Weighted clusters for the spin-1/2 J–Q model on the square-hexagon-dodecagon lattice with the diameters of its hexagons, J = (1, 1, 1, 1), Q = 0.5

Spins 1/2 sit on the infinite square-hexagon-dodecagon lattice with the diameters of its hexagons. Its 2D cell has twelve sites (A1 to A12), and A8(0,1) is A8 shifted by (0,1) cells. Each cell's 24 bonds form four symmetry classes:
class 1, J₁ = 1: A1–A12, A2–A7, A3–A11, A4–A5, A6–A10, A8–A9 (making dimers)
class 2, J₂ = 1: A1–A8(0,1), A2–A4, A3–A6(1,0), A5–A7, A9–A12(0,−1), A10–A11(−1,0) (making dimers)
class 3, J₃ = 1: A1–A2, A3–A7, A4–A10, A5–A9, A6–A8, A11–A12 (making dimers)
class 4, J₄ = 1: A1–A3, A2–A11, A4–A8, A5–A6, A7–A12, A9–A10 (diameters, making dimers)
H = Σ J Sᵢ·Sⱼ − Q Σ R counts each bond once, with Q = 0.5 and ħ = 1. Each cell has a term R on the rings A1–A2–A11–A3, A1–A3–A7–A12, A2–A7–A12–A11, A4–A5–A6–A8, A4–A8–A9–A10 and A5–A6–A10–A9. On a ring 1–2–3–4, R = Π₁₂Π₃₄ + Π₁₄Π₂₃, with the singlet projector Πᵢⱼ = 1/4 − Sᵢ·Sⱼ. Bound the ground-state energy per site, e.

Bounds are rounded outwards (lower ones down, upper ones up). Unless stated otherwise, gaps and percentages come from the printed numbers.

Let c₁, c₂, c₃, c₄ be the means of ⟨S·S⟩ over each class and r that of ⟨R⟩ over the rings. Then e = 0.5 c₁ + 0.5 c₂ + 0.5 c₃ + 0.5 c₄ − 0.25 r. One bond has S·S = −3/4, 1/4 at total spin 0, 1, with levels −0.75, 0.25. R lies between 0 and 3/2. Term by term, e ≥ −(5/2) × 0.75 = −1.8750.

Any state bounds e from above. These repeat a unit along the given cell vectors, perhaps with commuting or disjoint gates on top, so that interval arithmetic can evaluate them on the infinite lattice.
optimized unit | repeated by | e ≤
twelve unentangled spins | (1,0) (0,1) | −0.625 + 10⁻⁶
two 12-site clusters | (1,0) (1,−2) | −0.9081
two 12-site clusters joined by four 4-site gates | (1,0) (1,−2) | −0.9149

For Anderson's cluster bound, spread one cell's total couplings, 6 for c₁, 6 for c₂, 6 for c₃, 6 for c₄ and −3 for r, over the matching terms in a cluster, to make an operator W. Averaged over its symmetry copies, ⟨W⟩ = 12e in the ground state, so e ≥ λ/12 for its lowest eigenvalue λ. The weights can be tuned, and other terms added with weights that cancel over equivalent places, since neither changes that average. These are six of 49 clusters tried with tuned weights, each the best trade-off of bound and simplicity in its size range, except IV, picked as a weaker contrast:
I, A1 with its four neighbours and two further sites: A1, A12, A2, A8(0,1), A3, A11, A7
II, A1 with its four neighbours and four further sites: A1, A12, A2, A8(0,1), A3, A11, A7, A9(0,1), A6(1,0)
III, A1 with its four neighbours and six further sites: A1, A12, A2, A8(0,1), A3, A11, A7, A9(0,1), A6(0,1), A4(0,1), A6(1,0)
IV, a square with its eight neighbours: A1, A12, A9(0,1), A8(0,1), A2, A11, A5(0,1), A6(0,1), A3, A7, A4(0,1), A10(0,1)
V, A1 with its four neighbours and eight further sites: A1, A12, A2, A8(0,1), A3, A11, A7, A9(0,1), A6(0,1), A4, A4(0,1), A10(0,1), A6(1,0)
VI, a square with its eight neighbours and four further sites: A1, A12, A9(0,1), A8(0,1), A2, A11, A5(0,1), A6(0,1), A3, A7, A4(0,1), A10(0,1), A5, A2(0,1), A6(1,0), A11(−1,1)

The table has certified lower bounds on e, with the number of free weights in brackets. The gap is from a row's best bound to the best trial state's energy, relative to 0.8837, that state's depth below the infinite-temperature energy −0.03125.
cluster | sites | bonds by class | equal weights | tuned weights | added pair terms | added four-site terms | gap | seconds
I | 7 | 3+1+3+3 | −1.0489 | −0.9826 (8) | −0.9826 (13) | −0.9826 (46) | 7.7% | 0.1
II | 9 | 4+3+3+3 | −1.0098 | −0.9668 (11) | −0.9563 (26) | not run | 4.7% | 0.4
III | 11 | 4+3+4+4 | −0.9697 | −0.9530 (13) | −0.9467 (37) | not run | 3.6% | 2
IV | 12 | 6+2+6+6 | −0.9931 | −0.9567 (4) | −0.9542 (6) | −0.9538 (21) | 4.4% | 0.8
V | 13 | 5+4+5+5 | −0.9651 | −0.9470 (18) | −0.9408 (56) | not run | 2.9% | 10
VI | 16 | 6+6+6+6 | −0.9640 | −0.9433 (5) | −0.9404 (12) | not run | 2.9% | 18
On VI, tuned weights close 42% of the gap from −0.9640 and added pair terms 5.9%. The 11 sites of III beat the 12 of IV by 0.0071.

Number the sites of VI from 1 to 16. Each row's terms share its weight evenly.
for | terms | equal weight | mean in a ground state of that W | tuned weight
c₁ | 1–2, 3–4 | 2 | −0.349 | 5.1
c₁ | 5–10, 6–9, 7–11, 8–12 | 4 | −0.319 | 0.9
c₂ | 1–4, 2–3 | 2 | −0.156 | 4.1
c₂ | 9–15, 10–13, 11–14, 12–16 | 4 | −0.338 | 1.9
c₃ | 1–5, 2–6, 3–7, 4–8 | 4 | −0.347 | 4
c₃ | 9–10, 11–12 | 2 | −0.308 | 2
c₄ | 1–9, 2–10, 3–12, 4–11 | 4 | −0.455 | 7.4
c₄ | 5–6, 7–8 | 2 | −0.523 | −1.4
r | 1–9–10–2, 11–4–3–12 | −1 | 0.974 | −0.5
r | 1–5–6–9, 5–10–2–6, 7–8–12–3, 11–7–8–4 | −2 | 1.042 | −2.5
Equal weights let c₂ be −0.338 on 9–15 but −0.156 on the equivalent 1–4. Tuning gives these two terms the weights 0.48 and 2.1, and both means become −0.194 in a mixture of the tuned W's lowest states. For total Sᶻ = 0, 1, 2, 3, 4, W's lowest levels are −11.3195, −11.2818, −11.2088, −10.3744, −9.2891, and no other sector goes below the least of them. With these rounded weights, interval Cholesky factorization proves W ≥ −11.3195, so e ≥ −0.9433.

That optimum still tells apart operators that the lattice makes equivalent. Added terms equalize the sets (a), (b) and (c) in turn, each the best of up to four tried, using three of the seven further free weights.
set | added terms | mean just before its turn | weight
(a) | S·S on 1–12, 2–11, 3–9, 4–10 | −0.122 | 0.8
(a) | S·S on 5–15, 6–13, 7–16, 8–14 | −0.181 | −0.8
(b) | S·S on 1–11, 2–12, 3–10, 4–9 | 0.131 | 1.9
(b) | S·S on 1–15, 2–13, 3–16, 4–14 | 0.126 | −1.9
(c) | S·S on 1–8, 2–7, 3–6, 4–5 | 0.132 | −0.5
(c) | S·S on 9–13, 10–15, 11–16, 12–14 | 0.142 | 0.5
The ten earlier weights are now 5.5, 0.5, 4.6, 1.4, 5.1, 0.9, 7.3, −1.3, −1, −2. With this rounding, W ≥ −11.2882, so e ≥ −0.9407, a gain of 0.0026. With unrounded weights, the three steps bring 79%, 13% and 8% of the gain. The table's −0.9404 comes from a separate certificate, with all twelve free weights tuned to seven decimals.

The best lower bound is the table's entry for VI with added pair terms, whose certificate isn't printed. So −0.9404 ≤ e ≤ −0.9149, which is 0.2899 to 0.3154 below the unentangled state's −0.625. Diagonalizing 12 sites with periods (1,0) (0,1) gives an uncertified −0.9525, which the lower bound rules out for the infinite lattice.
uncertified mean | optimum of cluster VI | best trial state | difference × coefficient in e
c₁ | −0.3372 | −0.3474 | −0.0051
c₂ | −0.1835 | −0.0698 | 0.0569
c₃ | −0.3378 | −0.3343 | 0.0018
c₄ | −0.4922 | −0.5174 | −0.0126
r | 1.0598 | 1.1224 | −0.0157
The last column adds up to 0.0253, which differs from cluster VI's gap of 0.0255 owing to rounding.

Retuning cluster V, without added terms, at other values of Q gives these bounds, beside some of its uncertified means:
Q | e ≥ | r
−0.1 | −0.6731 | 0.75
0.1 | −0.7538 | 0.86
0.3 | −0.8455 | 0.97
0.7 | −1.0559 | 1.12
0.9 | −1.1704 | 1.17
1.3 | −1.4099 | 1.22
Used as a trial state at another Q, the original ground state has energy e + (−0.5 r)(Q − 0.5), which can't be below that row's bound. Since e ≤ −0.9149, Q = 1.3 gives r ≤ (−1.4099 + 0.9149)/(−0.4) ≤ 1.238 and Q = −0.1 gives r ≥ (−0.6731 + 0.9149)/0.3 ≥ 0.806.